Proving the ground-state spin of a seven-site cluster with 12 bonds as the repulsion varies

The seven sites have one orbital each, and the 12 bonds are 1–2–…–7, 1–4, 1–7, 2–4, 2–5, 2–7 and 3–6. The Hamiltonian is H = −t Σ hᵢⱼ + Σ εᵢnᵢ + U Σ nᵢ↑nᵢ↓, where hᵢⱼ = Σσ (c†ᵢσ cⱼσ + h.c.) hops along a bond. Here t = 1, so energies are in units of t. The site energy εᵢ is −3 on site 4, and 0 elsewhere.

E(S) is the finite model's lowest energy with six electrons and total spin S. Which spin is lowest at each point of 8 ≤ U ≤ 24?

Lower bounds are rounded down, intervals where the spin is proved are rounded inwards, and those that contain a crossing outwards. Percentages come from the printed intervals.

The one-electron levels are −4.630, −1.680, −0.853, 0, 0.372, 1.307 and 2.484, so six free electrons close a shell below a gap of 0.853. Values on a grid prove nothing in between, but each E is a minimum of functions linear in U, and so is concave. It therefore lies above the chord through any two lower bounds, between their points, and below the straight line ⟨H(U)⟩ of any one trial state, whose slope is that state's number of doubly occupied sites. The lower bounds below come from verified Cholesky factorizations (the numbers of multiplets are 490 for S = 0 and 588 for S = 1; 0.9 s in all), and the lines from the lowest state at each point, rounded upwards.

U | E(0) ≥ | line above E(0) | E(1) ≥ | line above E(1) | other spins ≥
8 | −8.0098 | −9.8263 + 0.2271U | −7.9412 | −9.7832 + 0.2303U | −7.2957
10 | −7.6238 | −9.2606 + 0.1637U | −7.5617 | −9.1249 + 0.1564U | −6.9800
12 | −7.3404 | −8.8108 + 0.1226U | −7.2960 | −8.6502 + 0.1129U | −6.7678
14 | −7.1249 | −8.45 + 0.0947U | −7.1000 | −8.2913 + 0.0852U | −6.6166
16 | −6.9563 | −8.1569 + 0.0751U | −6.9497 | −8.0108 + 0.0664U | −6.5038
18 | −6.8212 | −7.9155 + 0.0608U | −6.8310 | −7.7861 + 0.0531U | −6.4166
20 | −6.7107 | −7.7139 + 0.0502U | −6.7351 | −7.6023 + 0.0434U | −6.3474
24 | −6.5414 | −7.3979 + 0.0357U | −6.5897 | −7.3203 + 0.0305U | −6.2446

The lines above E(1) from U = 20 and 24 meet at U ≈ 21.860, at a height of −6.6536. The nearest rival chord, under E(0), is at −6.6320 there and clears both ends too, so S = 1 on that whole interval. Between U = 16 and 18, the chord under E(1) minus the line −8.1569 + 0.0751U above E(0) goes from 0.0056 to −0.0259, which gives S = 0 from 16 up to 16.35. Between U = 18 and 16, the chord under E(0) minus the line −7.7861 + 0.0531U above E(1) goes from 0.0091 to −0.0198, which gives S = 1 from 18 down to 17.38. The points were chosen one at a time, each near the middle of a long stretch that was still open. Using every interval's chords and the lines from its two ends, they decide this much:

point added | proved | share of the range left open
8 and 24 | S = 0 on (8, 8.47); S = 1 on (23.24, 24) | 92%
16 | S = 0 on (8, 8.66) and (15.89, 16.18); S = 1 on (21.81, 24) | 80%
12 | S = 0 on (8, 9.03), (10.88, 13.21) and (15.52, 16.18); S = 1 on (21.81, 24) | 61%
20 | S = 0 on (8, 9.03), (10.88, 13.21) and (15.52, 16.26); S = 1 on (18.69, 24) | 41%
18 | S = 0 on (8, 9.03), (10.88, 13.21) and (15.52, 16.35); S = 1 on (17.38, 24) | 32%
14 | S = 0 on (8, 9.03) and (10.88, 16.35); S = 1 on (17.38, 24) | 18%
10 | S = 0 on (8, 16.35); S = 1 on (17.38, 24) | 6.4%

The singlet and the triplet cross somewhere in 16.35 ≤ U ≤ 17.38. At U = 16 their lines' slopes are 0.0751 and 0.0664, so raising U favours the triplet.